The order of the low levels of HeH₃³⁺ (T shape, R = 1.5 bohr)

Two electrons move in the continuum around fixed nuclei: He, H(2) and H(3) are each a distance R from H(1), with He and H(2) opposite and H(3) at right angles to them, where R = 1.5. In atomic units Ĥ = h₁ + h₂ + 1/r₁₂, with h = −∇²/2 − 1/r_H(1) − 2/r_He − 1/r_H(2) − 1/r_H(3). Energies omit the nuclear repulsion, 2·1/1.5 + 2/1.5 + 1/2.121 + 2/2.121 + 2/3 ≈ 4.748. The point group is Cs, with H(1) at (0.42, 0, 0), He at (−0.64, 1.06, 0), H(2) at (1.48, −1.06, 0) and H(3) at (−0.64, −1.06, 0). Levels are numbered 1¹A′, 2¹A′, … in each sector. How much of their order can be proved?

Bounds are rounded outwards (lower ones down, upper ones up). Gaps come from the printed numbers.

The states of h below −0.66 are counted by the eigenvalues above 1 of its Birman–Schwinger kernel. Expanding that in 2024 Sturmians, with a bound on the rest, shows that eigenvalue number 28 is at most 0.978, so there are only 27: 18×a′ + 9×a″. Gaussian orbitals |i⟩ approximate those, and 7×a′ + 3×a″ more allow for correlation. Bounds on their residuals prove h ≥ Σ eᵢ|i⟩⟨i| − 0.66(1 − P), where P projects on all 37. These are the main ones used below, with their radius about the centre of charge, their mean inverse distance from each kind of centre (which shows where they sit) and their e:

orbital | √⟨r²⟩ | ⟨1/r_H(1)⟩ | ⟨1/r_He⟩ | ⟨1/r_H(2)⟩ | ⟨1/r_H(3)⟩ | e
1a′ | 1.31 | 0.86 | 1.77 | 0.39 | 0.56 | −3.585
2a′ | 1.44 | 1.05 | 0.86 | 0.72 | 0.79 | −2.740
3a′ | 1.74 | 0.73 | 0.52 | 0.59 | 0.96 | −2.110
1a″ | 1.91 | 0.63 | 0.59 | 0.42 | 0.52 | −1.804
4a′ | 2.1 | 0.79 | 0.56 | 0.94 | 0.50 | −1.790
5a′ | 2.6 | 0.50 | 0.57 | 0.37 | 0.41 | −1.461

Without repulsion a configuration has its bare energy, the sum of its e. A state with an electron outside P is only known to lie above −3.585 − 0.66 = −4.245, a ceiling on every bound from these orbitals. Bazley's projection restores part of the repulsion: by Cauchy–Schwarz, 1/r₁₂ is at least the operator that is (Q r₁₂ Q)⁻¹ on a set Q of configurations and 0 elsewhere, so that replacement lowers every level. Here Q holds all 1369 products, and the true Ĥ in the same space gives upper bounds (44 s). Each gap is relative to the level's distance below the one-electron ion at −3.581.

level | leading configuration (uncertified) | its bare energy | lower | upper | gap
1¹A′ | (1a′)² 86% | −3.585 − 3.585 = −7.170 | −6.270 | −6.218 | 2.0%
1³A′ | 1a′ 2a′ 98% | −3.585 − 2.740 = −6.325 | −5.817 | −5.801 | 0.72%
2¹A′ | 1a′ 2a′ 77% | −3.585 − 2.740 = −6.325 | −5.564 | −5.499 | 3.4%
2³A′ | 1a′ 3a′ 97% | −3.585 − 2.110 = −5.695 | −5.219 | −5.200 | 1.2%
3¹A′ | 1a′ 3a′ 92% | −3.585 − 2.110 = −5.695 | −5.173 | −5.143 | 1.9%
3³A′ | 1a′ 4a′ 94% | −3.585 − 1.790 = −5.375 | −4.923 | −4.902 | 1.6%
1³A″ | 1a′ 1a″ 95% | −3.585 − 1.804 = −5.389 | −4.893 | −4.879 | 1.1%
4¹A′ | (2a′)² 50% | −2.740 − 2.740 = −5.480 | −4.854 | −4.810 | 3.6%
1¹A″ | 1a′ 1a″ 89% | −3.585 − 1.804 = −5.389 | −4.842 | −4.820 | 1.8%
5¹A′ | 1a′ 4a′ 44% | −3.585 − 1.790 = −5.375 | −4.792 | −4.746 | 3.9%
4³A′ | 1a′ 5a′ 87% | −3.585 − 1.461 = −5.046 | −4.621 | −4.608 | 1.3%

The same calculation puts every other level at −4.581 or above, so exactly 6·1 + 5·3 = 21 states lie lower, counting each level's spin and spatial degeneracy. The proved order is 1¹A′ < 1³A′ < 2¹A′ < 2³A′ < 3¹A′ < 3³A′ < 1³A″ < {4¹A′, 1¹A″} < 5¹A′ < 4³A′, with overlapping enclosures in braces. Repulsion puts 3³A′ below 4¹A′, although 1a′ 4a′ starts 0.105 above (2a′)².

Separate Temple–Lehmann bounds with correlated Gaussians narrow 1¹A′ to [−6.223665, −6.223451], 1³A′ to [−5.802446, −5.802187], 2¹A′ to [−5.5072, −5.5061], 3¹A′ to [−5.1502, −5.1475] and 1³A″ to [−4.881945, −4.881170].

Where one configuration makes up at least half of both a triplet and a singlet of the same symmetry, the best of these enclosures test Hund's rule. The means are those of the pure configuration in each spin:

configuration | levels | ⟨r₁₂⟩ | ⟨1/r₁₂⟩ | singlet − triplet | lower level
1a′ 2a′ | 1³A′, 2¹A′ | 2.13, 1.66 | 0.537, 0.875 | [0.294987, 0.296346] | triplet
1a′ 3a′ | 2³A′, 3¹A′ | 2.24, 2.07 | 0.511, 0.609 | [0.0498, 0.0715] | triplet
1a′ 1a″ | 1³A″, 1¹A″ | 2.17, 1.97 | 0.539, 0.651 | [0.039170, 0.061945] | triplet